Onsager's bound for 70 ions in an anisotropic harmonic trap

70 classical point ions move in three dimensions: 50 of kind A (charge q = 1) and 20 of kind B (charge q = 13). A pair at distance r has the energy qq′/r, and the trap gives each particle q(x² + 9y² + 9z²)/2. Enclose the lowest energy E₀.

Bounds are rounded outwards (lower ones down, upper ones up), and the balanced spring constants down. Gaps come from the printed bounds, and shares of the gap are rounded so that they add up.

Onsager's idea is to smear each charge over a ball of radius a. By Newton's theorem that can only lower the repulsions, and it adds the self-energy 3q²/(5a). The result is a charged fluid, whose energy is convex in its density, so it can't lie below the fluid's equilibrium.

The fluid. A uniform ellipsoid with charge Q = 310 cancels the trap if its semi-axes have the product 3Q/19 = 930/19 and its depolarizing factors are 1/19, 9/19 and 9/19. The semi-axes X, Y, Z = 11.00347, 2.10912, 2.10912 balance spring constants of 0.99999, 8.99993, 8.99993, just below the true ones, which keeps the bound valid. Its energy is 0.9Q² R_F(X², Y², Z²) = 86490 × 0.216286 ≈ 18706.6, with Carlson's elliptic integral.

Smearing also raises a particle's trap energy by (19/10)qa². The two costs are least at a³ = (3/19)q, when the ball has the fluid's density, and then total 0.9q²/a. The table uses the unrounded a.
kind | a | cost each | cost in all
A | 0.5405 | 1.66515 | 83.3
B | 1.2709 | 119.68109 | 2393.6
Subtracting 2476.9 gives E₀ ≥ 16229.7.

The best of 300 numerical descents gives 16229.7 ≤ E₀ ≤ 16267.0. Smearing adds 86.91 to each of its second moments Σqx², which the table compares with the fluid's.
axis | fluid's edge | farthest particle | fluid's moment | crystal's | smeared crystal's
x | 11.00 | 9.20 | 7507 | 7374 | 7461
y | 2.11 | 1.72 | 275.8 | 193.3 | 280.2
z | 2.11 | 1.72 | 275.8 | 192.3 | 279.2

Overlapping balls account for 8.0% of the gap (uncertified, from unrounded values): 32 AA pairs within 1.08, the closest at 0.83 (0.1%); 107 AB pairs within 1.81, the closest at 1.55 (0.6%) and 46 BB pairs within 2.54, the closest at 2.04 (7.3%). The rest is the smeared crystal's energy above the fluid's. Relative to the correlation energy, 2440, by which the crystal undercuts the 18706.6 of the fluid, the gap is 1.5%. Other shapes, each at its best size, do no better:
smearing | lower bound | gap
hollow spheres | 16106 | 6.6%
Gaussian clouds | 16145 | 5.0%
balls of one radius, 1.204 | 16143 | 5.1%

By the virial theorem the trap holds a third of E₀, so in any ground state its energy is between 5409.9 and 5422.4.